Temple's inequality for the spin-1 XXZ model on a star with six arms

The bonds ⟨ij⟩ are 1–2, 1–3, 1–4, 1–5, 1–6, 1–7. H = Σ J [SᵢˣSⱼˣ + SᵢʸSⱼʸ + Δ SᵢᶻSⱼᶻ], in the sector whose total Sᶻ is N below its maximum. Enclose the lowest eigenvalue E₀ for
  (a) N = 6; J = 2; Δ = 2
  (b) N = 6; J = 2; Δ = 1

Bounds on energies and overlaps are rounded outwards (lower ones down, upper ones up). Percentages come from the rounded numbers as printed.

(a) Turn site 1 by π about z, which reverses the sign of the transverse terms (Marshall). Label each site by its number m of steps down from Sᶻ = 1, and write each coefficient as ψ times the root of the product of the binomial coefficients C(2, m). No off-diagonal element is positive, so by Perron–Frobenius some ground state is nonnegative and has every symmetry. Up to the site permutations (2 3 4 5 6 7) and (2 3), the amplitudes (with their weights) are ψ₁ on 2220000 (15), ψ₂ on 2211000 (240), ψ₃ on 2111100 (240), ψ₄ on 1221000 (240), ψ₅ on 1211100 (960), ψ₆ on 1111110 (384), ψ₇ on 0222000 (20), ψ₈ on 0221100 (360), ψ₉ on 0211110 (480), ψ₁₀ on 0111111 (64). The weight w counts the configurations that share an amplitude, times that product. H is symmetric for the squared norm Σ wψ², and ⟨H⟩ = Σ wψ(Hψ)/Σ wψ². On the amplitudes, H acts as
  (Hψ)₁ = −8ψ₁ − 16ψ₄
  (Hψ)₂ = −8ψ₂ − 4ψ₄ − 12ψ₅
  (Hψ)₃ = −8ψ₃ − 8ψ₅ − 8ψ₆
  (Hψ)₄ = −ψ₁ − 4ψ₂ − ψ₇ − 6ψ₈
  (Hψ)₅ = −3ψ₂ − 2ψ₃ − 3ψ₈ − 4ψ₉
  (Hψ)₆ = −5ψ₃ − 5ψ₉ − 2ψ₁₀
  (Hψ)₇ = −12ψ₄
  (Hψ)₈ = −4ψ₄ − 8ψ₅
  (Hψ)₉ = −8ψ₅ − 4ψ₆
  (Hψ)₁₀ = −12ψ₆

Delete row and column 5. What is left maps (3, 1, 3, 1, 2, 1, 1, 1, 2) to (−40, −12, −40, −14, −24, −12, −4, −8, −24), so none of its levels is below the smallest entry-by-entry ratio of the second vector to the first (Barta). By interlacing, the second level of these equations is at least β = −14. Then ⟨(H − E₀)(H − β)⟩ ≥ 0 gives E₀ ≥ ⟨H⟩ − σ²/(β − ⟨H⟩), for a state of variance σ² with ⟨H⟩ < β (Temple), while E₀ ≤ ⟨H⟩.

ψ = (2, 2, 2, 1, 1, 1, 1, 1, 1, 1) has Hψ = (−32, −32, −32, −17, −17, −17, −12, −12, −12, −12), and
  ⟨ψ|ψ⟩ = 60 + 960 + 960 + 240 + 960 + 384 + 20 + 360 + 480 + 64 = 4488
  ⟨ψ|Hψ⟩ = −960 − 15360 − 15360 − 4080 − 16320 − 6528 − 240 − 4320 − 5760 − 768 = −69696
  ⟨Hψ|Hψ⟩ = 15360 + 245760 + 245760 + 69360 + 277440 + 110976 + 2880 + 51840 + 69120 + 9216 = 1097712
So ⟨H⟩ = −69696/4488 = −264/17 ≤ −15.5294 and σ² = 1097712/4488 − (69696/4488)² ≈ 3.4256. In terms of the three sums, Temple's bound is (β⟨ψ|Hψ⟩ − ⟨Hψ|Hψ⟩)/(β⟨ψ|ψ⟩ − ⟨ψ|Hψ⟩), so E₀ ≥ [−14·(−69696) − 1097712]/[−14·4488 + 69696] = −231/13 ≥ −17.7693.

ψ = (8, 8, 8, 4, 4, 4, 3, 3, 3, 3) has Hψ = (−128, −128, −128, −61, −61, −61, −48, −48, −48, −48), and
  ⟨ψ|ψ⟩ = 960 + 15360 + 15360 + 3840 + 15360 + 6144 + 180 + 3240 + 4320 + 576 = 65340
  ⟨ψ|Hψ⟩ = −15360 − 245760 − 245760 − 58560 − 234240 − 93696 − 2880 − 51840 − 69120 − 9216 = −1026432
  ⟨Hψ|Hψ⟩ = 245760 + 3932160 + 3932160 + 893040 + 3572160 + 1428864 + 46080 + 829440 + 1105920 + 147456 = 16133040
So ⟨H⟩ = −1026432/65340 = −864/55 ≤ −15.7090 and σ² = 16133040/65340 − (1026432/65340)² ≈ 0.1336. Then E₀ ≥ [−14·(−1026432) − 16133040]/[−14·65340 + 1026432] = −742/47 ≥ −15.7873. This state's squared overlap with the ground state is at least (β − ⟨H⟩)/(β − E₀) (Eckart), and so by the lower bound at least 0.956.

Hence −15.7873 ≤ E₀ ≤ −15.7090, a gap of 1.0% of the trial energy's depth below the best unsymmetrized configuration (at −8). Numerically (uncertified) E₀ ≈ −15.7149, so the lower bound has 92% of the slack.

(b) Now
  (Hψ)₁ = −4ψ₁ − 16ψ₄
  (Hψ)₂ = −4ψ₂ − 4ψ₄ − 12ψ₅
  (Hψ)₃ = −4ψ₃ − 8ψ₅ − 8ψ₆
  (Hψ)₄ = −ψ₁ − 4ψ₂ − ψ₇ − 6ψ₈
  (Hψ)₅ = −3ψ₂ − 2ψ₃ − 3ψ₈ − 4ψ₉
  (Hψ)₆ = −5ψ₃ − 5ψ₉ − 2ψ₁₀
  (Hψ)₇ = −12ψ₄
  (Hψ)₈ = −4ψ₄ − 8ψ₅
  (Hψ)₉ = −8ψ₅ − 4ψ₆
  (Hψ)₁₀ = −12ψ₆

Delete row and column 5. What is left maps (5, 2, 5, 2, 4, 3, 1, 2, 5) to (−52, −16, −52, −22, −45, −24, −8, −16, −48), so β = −45/4.

ψ = (3, 3, 3, 2, 2, 2, 2, 2, 2, 2) has Hψ = (−44, −44, −44, −29, −29, −29, −24, −24, −24, −24), and
  ⟨ψ|ψ⟩ = 135 + 2160 + 2160 + 960 + 3840 + 1536 + 80 + 1440 + 1920 + 256 = 14487
  ⟨ψ|Hψ⟩ = −1980 − 31680 − 31680 − 13920 − 55680 − 22272 − 960 − 17280 − 23040 − 3072 = −201564
  ⟨Hψ|Hψ⟩ = 29040 + 464640 + 464640 + 201840 + 807360 + 322944 + 11520 + 207360 + 276480 + 36864 = 2822688
So ⟨H⟩ = −201564/14487 = −6108/439 ≤ −13.9134 and σ² = 2822688/14487 − (201564/14487)² ≈ 1.2590. Then E₀ ≥ [−(45/4)·(−201564) − 2822688]/[−(45/4)·14487 + 201564] ≥ −14.3862.

ψ = (11, 11, 11, 7, 7, 7, 6, 6, 6, 6) has Hψ = (−156, −156, −156, −97, −97, −97, −84, −84, −84, −84), and
  ⟨ψ|ψ⟩ = 1815 + 29040 + 29040 + 11760 + 47040 + 18816 + 720 + 12960 + 17280 + 2304 = 170775
  ⟨ψ|Hψ⟩ = −25740 − 411840 − 411840 − 162960 − 651840 − 260736 − 10080 − 181440 − 241920 − 32256 = −2390652
  ⟨Hψ|Hψ⟩ = 365040 + 5840640 + 5840640 + 2258160 + 9032640 + 3613056 + 141120 + 2540160 + 3386880 + 451584 = 33469920
So ⟨H⟩ = −2390652/170775 ≤ −13.9988 and σ² = 33469920/170775 − (2390652/170775)² ≈ 0.0209. Then E₀ ≥ [−(45/4)·(−2390652) − 33469920]/[−(45/4)·170775 + 2390652] ≥ −14.0065. This state's squared overlap with the ground state is at least 0.997.

Hence −14.0065 ≤ E₀ ≤ −13.9988, a gap of 0.077% of the trial energy's depth below the best unsymmetrized configuration (at −4). Numerically E₀ ≈ −14.00000, so the lower bound has 84% of the slack.